Consistent marginals for the bond-alternating XXZ chain

Each cell n ∈ ℤ has two spins ½, with Pauli matrices (Xₙ, Yₙ, Zₙ) and (X′ₙ, Y′ₙ, Z′ₙ), and

H = Σₙ [XₙX′ₙ + YₙY′ₙ + ZₙZ′ₙ + 0.5 (X′ₙXₙ₊₁ + Y′ₙYₙ₊₁) − Z′ₙZₙ₊₁].

Bound the ground-state energy per cell, e, by requiring a cluster's density matrix to look translation invariant.

Gaps and percentages come from the printed, rounded numbers, unless stated otherwise.

On the consecutive sites 1, 1′, 2, 2′, 3 (written 1…3), sharing each term equally among its copies gives

K = (1/2) (X₁X′₁ + X₂X′₂ + Y₁Y′₁ + Y₂Y′₂ + Z₁Z′₁ + Z₂Z′₂) + (1/4) (X′₁X₂ + X′₂X₃ + Y′₁Y₂ + Y′₂Y₃) − (1/2) (Z′₁Z₂ + Z′₂Z₃),

whose translates add up to H. The sectors of K begin at −3.23524 for even parity of the number of steps down from all spins up and −3.23524 for odd. So e ≥ −3.2353 (bounds are verified and rounded outwards). Averaged over translations, the true state has the same reduced density matrix (marginal) on sites 1, 1′, 2 and on 2, 2′, 3, and minimizing ⟨K⟩ under that condition raises the bound to −3.1944. To see what matters, each row below requires one more operator to have the same mean on all its copies in the cluster. Each was picked for its gain and simplicity, from up to 13 tried at that step.

operator | copies' means in the previous optimal density matrix | e ≥ | part of the full gain so far | lost if only this row is dropped (from unrounded values)
XₙX′ₙ | −0.96, −0.86 | −3.2023 | 81% | 6%
ZₙZ′ₙ | −0.990, −0.973 | −3.1989 | 89% | 12%
YₙY′ₙ | −0.924, −0.908 | −3.1961 | 96% | 6%
ZₙZₙ₊₁ | −0.295, −0.338 | −3.1947 | 99% | 4%

The multipliers of these conditions add terms that cancel between translates. Rounded, they give the certificate

K′ = 0.2 X₁X′₁ + 0.8 X₂X′₂ + 0.2 Y₁Y′₁ + 0.8 Y₂Y′₂ + Z₂Z′₂ + 0.25 X′₁X₂ + 0.25 X′₂X₃ + 0.25 Y′₁Y₂ + 0.25 Y′₂Y₃ − 0.5 Z′₁Z₂ − 0.5 Z′₂Z₃ + 0.1 Z₁Z₂ − 0.1 Z₂Z₃.

The sectors of K′ begin at −3.1951 for even parity and −3.1951 for odd. So e ≥ −3.1951. The last row's −3.1947 uses the multipliers before rounding, and the full −3.1944 uses all the conditions, in separate certificates.

Matrix-product states of bond dimension χ give e ≤ −3.12499 (χ = 2), −3.1686 (χ = 4) and −3.16869 (χ = 8 to 32). The best product state found has −2.00000, so the correlation energy is about 1.16869. The table's three lower bounds impose no condition, equal means for the terms of H, and equal marginals. The gap from the third to −3.16869 is given relative to the correlation energy.

best cluster tried of each length | states | no condition | terms of H | marginals | gap | time
1, 1′, 2 | 8 | −3.290 | −3.290 | −3.290 | 10% | 0.3 s
1…2′ | 16 | −3.290 | −3.290 | −3.290 | 10% | 0.03 s
1…3 | 32 | −3.2353 | −3.1947 | −3.1944 | 2.2% | 0.04 s
1′…4 | 64 | −3.208 | −3.191 | −3.191 | 1.9% | 0.05 s
1…4 | 128 | −3.214 | −3.1756 | −3.1754 | 0.57% | 0.1 s
1…4′ | 256 | −3.216 | −3.1756 | −3.1754 | 0.57% | 0.8 s

Hence −3.1754 ≤ e ≤ −3.16869. The lower bound comes from the marginals on sites 1…4, by a separate certificate that is not printed. On sites 1…4′, operators outside H close 3% of the gap left at −3.1756.

uncertified mean | optimum on 5 spins | on 8 | trial state
XₙX′ₙ | −0.913 | −0.924 | −0.932
YₙY′ₙ | −0.913 | −0.924 | −0.932
ZₙZ′ₙ | −0.981 | −0.982 | −0.981
X′ₙXₙ₊₁ | −0.084 | −0.081 | −0.084
Y′ₙYₙ₊₁ | −0.084 | −0.081 | −0.084
Z′ₙZₙ₊₁ | 0.302 | 0.265 | 0.238
ZₙZₙ₊₁ | −0.311 | −0.272 | −0.245

The optimum has entropy 1.00 bits on sites 1…3 but 1.15 on 1, 1′, 2, a drop that no translation-invariant state can have. On 1…4′ the drop is 0.29 bits.

With coefficient g on O = Z′ₙZₙ₊₁, equal marginals within sites 1…4 and freshly optimized trial states with χ ≤ 16 give:

g | e ≥ | e ≤ | product state | gap | ⟨O⟩ at the optimum | in the trial state
−0.25 | −3.06604 | −3.06518 | −1.50000 | 0.055% | 0.039 | 0.040
−0.5 | −3.08414 | −3.08327 | −1.50000 | 0.055% | 0.107 | 0.105
−1 | −3.1754 | −3.16869 | −2.00000 | 0.57% | 0.265 | 0.238
−1.5 | −3.355 | −3.324 | −2.500 | 3.8% | 0.455 | 0.388
−2 | −3.629 | −3.564 | −3.000 | 12% | 0.636 | 0.592